Bounds on the magnetization curve of the mixed-spin (1, 1/2) Heisenberg antiferromagnet on a bond-depleted honeycomb lattice, J = (1, 1, 3/4, 1)

Spins 1 (A and B sites) and 1/2 (C sites) sit on an infinite honeycomb lattice with 1/5 of its bonds removed. Its 2D cell has ten sites (A1 to A4, B1 to B4, C1, C2), and B4(0,−1) is B4 shifted by (0,−1) cells. Each cell's twelve bonds form four symmetry classes:
class 1, J₁ = 1: B1–B4, B2–B3 (making dimers)
class 2, J₂ = 1: A1–B1, A2–B2, A3–B4(0,−1), A4–B3(1,−1) (making dimers)
class 3, J₃ = 3/4: A1–C2, A2–C1, A3–C1, A4–C2 (making three-site paths)
class 4, J₄ = 1: A1–A2, A3–A4 (making dimers)
H = Σ J Sᵢ·Sⱼ − h Σ Sᶻᵢ counts each bond once, with ħ = 1. Bound the ground-state energy per site e at every h ≥ 0, and the field h* at which all spins become polarized.

Decimal bounds and ranges are rounded outwards (lower ends down, upper ends up). Gaps come from the rounded bounds.

Let c₁, c₂, c₃, c₄ be the mean of ⟨S·S⟩ over each class, and m that of ⟨Sᶻ⟩, which by site letter is m = (2/5)m(A) + (2/5)m(B) + (1/5)m(C). Then e = (1/5)c₁ + (2/5)c₂ + (3/10)c₃ + (1/5)c₄ − hm. A piece with total spin T has Tᶻ ≤ T, so any rising line under its levels, plotted against T, is an operator inequality in Tᶻ. Averaged over the piece's symmetry copies, it holds for these means in any state. S₁, S₂, … are a piece's spins as listed, and a sum of spins shares its letter with its quantum number.

The bond B1–B4 has levels −2, −1, 1 at T = 0, 1, 2, so c₁ ≥ max[−2, 2m(B) − 2, 4m(B) − 3].
The bond A1–B1 likewise gives c₂ ≥ max[−2, m(A) + m(B) − 2, 2m(A) + 2m(B) − 3].
The bond C2–A1 has levels −1, 1/2 at T = 1/2, 3/2, so c₃ ≥ max[−1, (3/2)m(A) + (3/2)m(C) − 7/4].
The bond A1–A2 likewise gives c₄ ≥ max[−2, 2m(A) − 2, 4m(A) − 3].
(a) On the two-arm star {A1, C2, B1}, K = S₂+S₃ and T = S₁+K give S₁·K = (1/2)T(T+1) − (1/2)K(K+1) − 1. Its lowest level for each T is −5/2, −1, 3/2 at T = 1/2, 3/2, 5/2, and Tᶻ averages to m(A) + m(B) + m(C). So
  c₂ + c₃ ≥ max[−5/2, (3/2)m(A) + (3/2)m(B) + (3/2)m(C) − 13/4, (5/2)m(A) + (5/2)m(B) + (5/2)m(C) − 19/4].
(b) On the three-arm star {A1, C2, A2, B1}, K = S₂+S₃+S₄ and T = S₁+K give S₁·K = (1/2)T(T+1) − (1/2)K(K+1) − 1. Its lowest level for each T is −5/2, −7/2, −1, 5/2 at T = 1/2, 3/2, 5/2, 7/2, and Tᶻ averages to 2m(A) + m(B) + m(C). So
  c₂ + c₃ + c₄ ≥ max[−7/2, 5m(A) + (5/2)m(B) + (5/2)m(C) − 29/4, 7m(A) + (7/2)m(B) + (7/2)m(C) − 39/4].
(c) On the two-arm star {B1, A1, B4}, K = S₂+S₃ and T = S₁+K give S₁·K = (1/2)T(T+1) − (1/2)K(K+1) − 1. Its lowest level for each T is −2, −3, −1, 2 at T = 0, 1, 2, 3, and Tᶻ averages to m(A) + 2m(B). So
  c₁ + c₂ ≥ max[−3, 2m(A) + 4m(B) − 5, 3m(A) + 6m(B) − 7].

Minimizing e under these, with c₁ ≤ 1, c₂ ≤ 1, c₃ ≤ 1/2, c₄ ≤ 1, |m(A)| ≤ 1, |m(B)| ≤ 1 and |m(C)| ≤ 1/2, gives a broken line:
h | optimal c₁, c₂, c₃, c₄ | optimal m(A), m(B), m(C) | e ≥
0 to 2 | −13/8, −11/8, −1, −9/8 | 7/16, 3/16, −1/24 | −7/5 − (29/120)h
2 to 19/8 | −13/9, −14/9, −5/18, −5/3 | 1/6, 5/18, 1/2 | −239/180 − (5/18)h
19/8 to 35/8 | −1, −1, 0, −1 | 1/2, 1/2, 1/2 | −4/5 − (1/2)h
above 35/8 | 1, 1, 1/2, 1 | 1, 1, 1/2 | 19/20 − (9/10)h
As e is concave in h, and its slope is at least −9/10, only the corners need proof, each by a positive combination of the inequalities:
  h = 0: e = (1/10)c₃ + (1/5)(c₂ + c₃ + c₄) + (1/5)(c₁ + c₂) ≥ −1/10 − 7/10 − 3/5 = −7/5
  h = 2: e = (1/6)(c₁ − 2m(B)) + (1/15)(c₂ − m(A) − m(B)) + (1/6)(c₄ − 2m(A)) + (2/15)(2c₂ + 2c₃ − 3m(A) − 3m(B) − 3m(C)) + (1/30)(c₂ + c₃ + c₄) + (1/30)(c₁ + c₂) ≥ −1/3 − 2/15 − 1/3 − 13/15 − 7/60 − 1/10 = −113/60
  h = 19/8: e = (1/40)(−m(C)) + (1/5)(c₁ − 2m(B)) + (1/10)(c₂ − m(A) − m(B)) + (1/5)(c₄ − 2m(A)) + (3/20)(2c₂ + 2c₃ − 3m(A) − 3m(B) − 3m(C)) ≥ −1/80 − 2/5 − 1/5 − 2/5 − 39/40 = −159/80
  h = 35/8: e = (1/8)(−m(C)) + (1/5)(c₁ − 4m(B)) + (1/10)(c₂ − 2m(A) − 2m(B)) + (1/5)(c₄ − 4m(A)) + (3/20)(2c₂ + 2c₃ − 5m(A) − 5m(B) − 5m(C)) ≥ −1/16 − 3/5 − 3/10 − 3/5 − 57/40 = −239/80

Trial states give upper bounds. In the cone state the spins have azimuth 0° at A1, 180° at A2, 180° at A3, 0° at A4, 180° at B1, 0° at B2, 180° at B3, 0° at B4, 0° at C1, 180° at C2 in every cell, and one polar angle θ. So e ≤ −(19/20) sin²θ + (19/20) cos²θ − (9/10)h cos θ, which is least at cos θ = (9/38)h, up to 1.
State 1 has all spins up: c₁ = 1, c₂ = 1, c₃ = 1/2, c₄ = 1 and m = 9/10, so e ≤ 19/20 − (9/10)h.

The pieces are added one at a time below. Gaps are relative to 0.950, the size of the trial energy at h = 0. The last column is what the inequalities allow once e is at most the trial energy, before that is rounded.
h | e ≥ from bonds | with (a) | with (b) | with (c) | e ≤ | gap | m over its saturated value
0 | −1.900 | −1.750 | −1.550 | −1.400 | −0.950 (cone) | 47% | ≤ 0.49
1 | −2.000 | −1.850 | −1.700 | −1.642 | −1.056 (cone) | 62% | ≤ 0.64
2 | −2.100 | −1.950 | −1.908 | −1.884 | −1.376 (cone) | 53% | ≤ 0.76
3 | −2.400 | −2.300 | −2.300 | −2.300 | −1.909 (cone) | 41% | 0.18 to 0.88
4 | −2.900 | −2.800 | −2.800 | −2.800 | −2.655 (cone) | 15% | 0.45 to 0.99

Above h = 35/8 the lower bound equals the polarized state's energy, so h* ≤ 35/8. The cone is lower than that state up to h = 38/9. Small tilts εu, with u = −4, 4, 4, −4, 3, −3, 3, −3, −2, 2 on A1, A2, A3, A4, B1, B2, B3, B4, C1, C2, do better. As Σ(uᵢ − uⱼ)² is 72, 196, 144 and 128 by class, they change a cell's energy by ε²/2 times hΣSᵢuᵢ² − ΣJSᵢSⱼ(uᵢ − uⱼ)² = 104h − 450, which is negative for h < 225/52. So 4.326 ≤ h* ≤ 4.375.